Spectral gap of a quantum graph with twelve vertices and 19 wires

The wires are AB, AI, BJ, CE, FG, IJ of length 1; CF, DG, FI, HL of length 2; AC, BH, CD, EH, GI of length 3; DJ, EK, FJ, GJ of length 4. The Hamiltonian is −d²/dx², with ψ continuous and outgoing slopes that add up to zero at each vertex, so λ₁ = 0. Bound the gap λ₂. How far does it fall when a wire is cut at its midpoint?

Bounds are rounded outwards (lower ones down, upper ones up). Percentages and ratios come from the printed bounds.

Cutting EK or HL disconnects the graph, so rearrangement compares it only with an interval of the same length 45 (Nicaise): λ₂ ≥ π²/2025 ≥ 0.00487.

From above, take ψ linear on each wire, with A = −1, B = −1, C = 1, D = −2, E = 4, F = −2, G = −3, H = 4, I = −2, J = −2, K = 10, L = 5.

wire | ℓ | ∫ψ′² | ∫ψ | ∫ψ²
AB | 1 | 0 | −1 | 1
AC | 3 | 4/3 | 0 | 1
AI | 1 | 1 | −3/2 | 7/3
BH | 3 | 25/3 | 9/2 | 13
BJ | 1 | 1 | −3/2 | 7/3
CD | 3 | 3 | −3/2 | 3
CE | 1 | 9 | 5/2 | 7
CF | 2 | 9/2 | −1 | 2
DG | 2 | 1/2 | −5 | 38/3
DJ | 4 | 0 | −8 | 16
EH | 3 | 0 | 12 | 48
EK | 4 | 9 | 28 | 208
FG | 1 | 1 | −5/2 | 19/3
FI | 2 | 0 | −4 | 8
FJ | 4 | 0 | −8 | 16
GI | 3 | 1/3 | −15/2 | 19
GJ | 4 | 1/4 | −10 | 76/3
HL | 2 | 1/2 | 9 | 122/3
IJ | 1 | 0 | −2 | 4
all | 45 | 159/4 | 5/2 | 1307/3

With its mean removed, λ₂ ≤ (159/4)/(1307/3 − (5/2)²/45) = 1431/15679 ≤ 0.09127.

On all such functions, ∫ψ′² − 0.087∫ψ² has the diagonal (2.188, 2.188, 1.906, 0.8223, 1.351, 1.989, 1.793, 0.9347, 2.630, 2.344, 0.134, 0.442) and the off-diagonals −1.0145 for ℓ = 1, −0.529 for ℓ = 2, −0.3768 for ℓ = 3 and −0.308 for ℓ = 4. Of its pivots 2.19, 1.72, 1.82, 0.744, 0.728, 1.67, 0.585, 0.526, −0.332, 40.0, 0.033, 0.038, one is negative, so these functions' gap exceeds 0.087. The rest of a general ψ vanishes at the vertices, adds its energy without a cross term, and costs at least π²/16. By Cauchy–Schwarz, 1/λ₂ ≤ 1/0.087 + 16/π², so λ₂ ≥ 0.07624. Dividing the wires into equal elements, the same two arguments give:

length | nodes | lower | upper | width/upper | time
1 | 38 | 0.08201 | 0.08271 | 0.85% | 3 ms
1/2 | 83 | 0.08211 | 0.08229 | 0.22% | 6 ms
1/4 | 173 | 0.082135 | 0.082179 | 0.054% | 20 ms
1/8 | 353 | 0.082141 | 0.082153 | 0.015% | 90 ms

On a wire of length ℓ, a solution of energy k² is fixed by its end values, which allows an exact count. The number of levels below k² is Σ⌊kℓ/π⌋ plus the number of negative Gaussian pivots of the vertex matrix with diagonal Σ cot kℓ and off-diagonals −1/sin kℓ.

Here every kℓ is below π, so only the pivots count.

k | pivots, A to L | count
0.2866 | 7.65, 6.01, 6.38, 2.59, 2.54, 5.85, 2.04, 1.84, −1.13, 146, 0.080, 0.00032 | 1
0.28661 | 7.65, 6.01, 6.37, 2.59, 2.54, 5.85, 2.04, 1.84, −1.13, 146, 0.080, −0.00018 | 2

The count alone gives 0.0821395 ≤ λ₂ ≤ 0.0821453, and its lower bound is 17 times the first one. The elements' best lower bound is sharper, so in all 0.082141 ≤ λ₂ ≤ 0.0821453.

A cut only removes a constraint, so it cannot raise λ₂. The same count is repeated for each wire that lies on a loop.

cut | trial ψ at its vertices | new λ₂ ≥ | new λ₂ ≤ | change of midpoint
BH | −1, 4 | 0.042012 | 0.042013 | −49%
CD | 1, −2 | 0.067959 | 0.067960 | −17%
CE | 1, 4 | 0.024047 | 0.024049 | −71%
CF | 1, −2 | 0.064237 | 0.064238 | −22%
AC | −1, 1 | 0.074891 | 0.074892 | −8.8%
AI | −1, −2 | 0.077212 | 0.077213 | −6.0%
BJ | −1, −2 | 0.069913 | 0.069915 | −15%
DG | −2, −3 | 0.081141 | 0.081142 | −1.2%
FG | −2, −3 | 0.079344 | 0.079346 | −3.4%
GI | −3, −2 | 0.081876 | 0.081877 | −0.32%
GJ | −3, −2 | 0.082031 | 0.082032 | −0.14%
AB | −1, −1 | 0.081406 | 0.081407 | −0.90%
DJ | −2, −2 | 0.082109 | 0.082110 | −0.04%
EH | 4, 4 | 0.053809 | 0.053810 | −34%
FI | −2, −2 | 0.082104 | 0.082106 | −0.05%
FJ | −2, −2 | 0.082079 | 0.082080 | −0.08%
IJ | −2, −2 | 0.082055 | 0.082057 | −0.11%

Among these, the largest fall is 71%, for CE.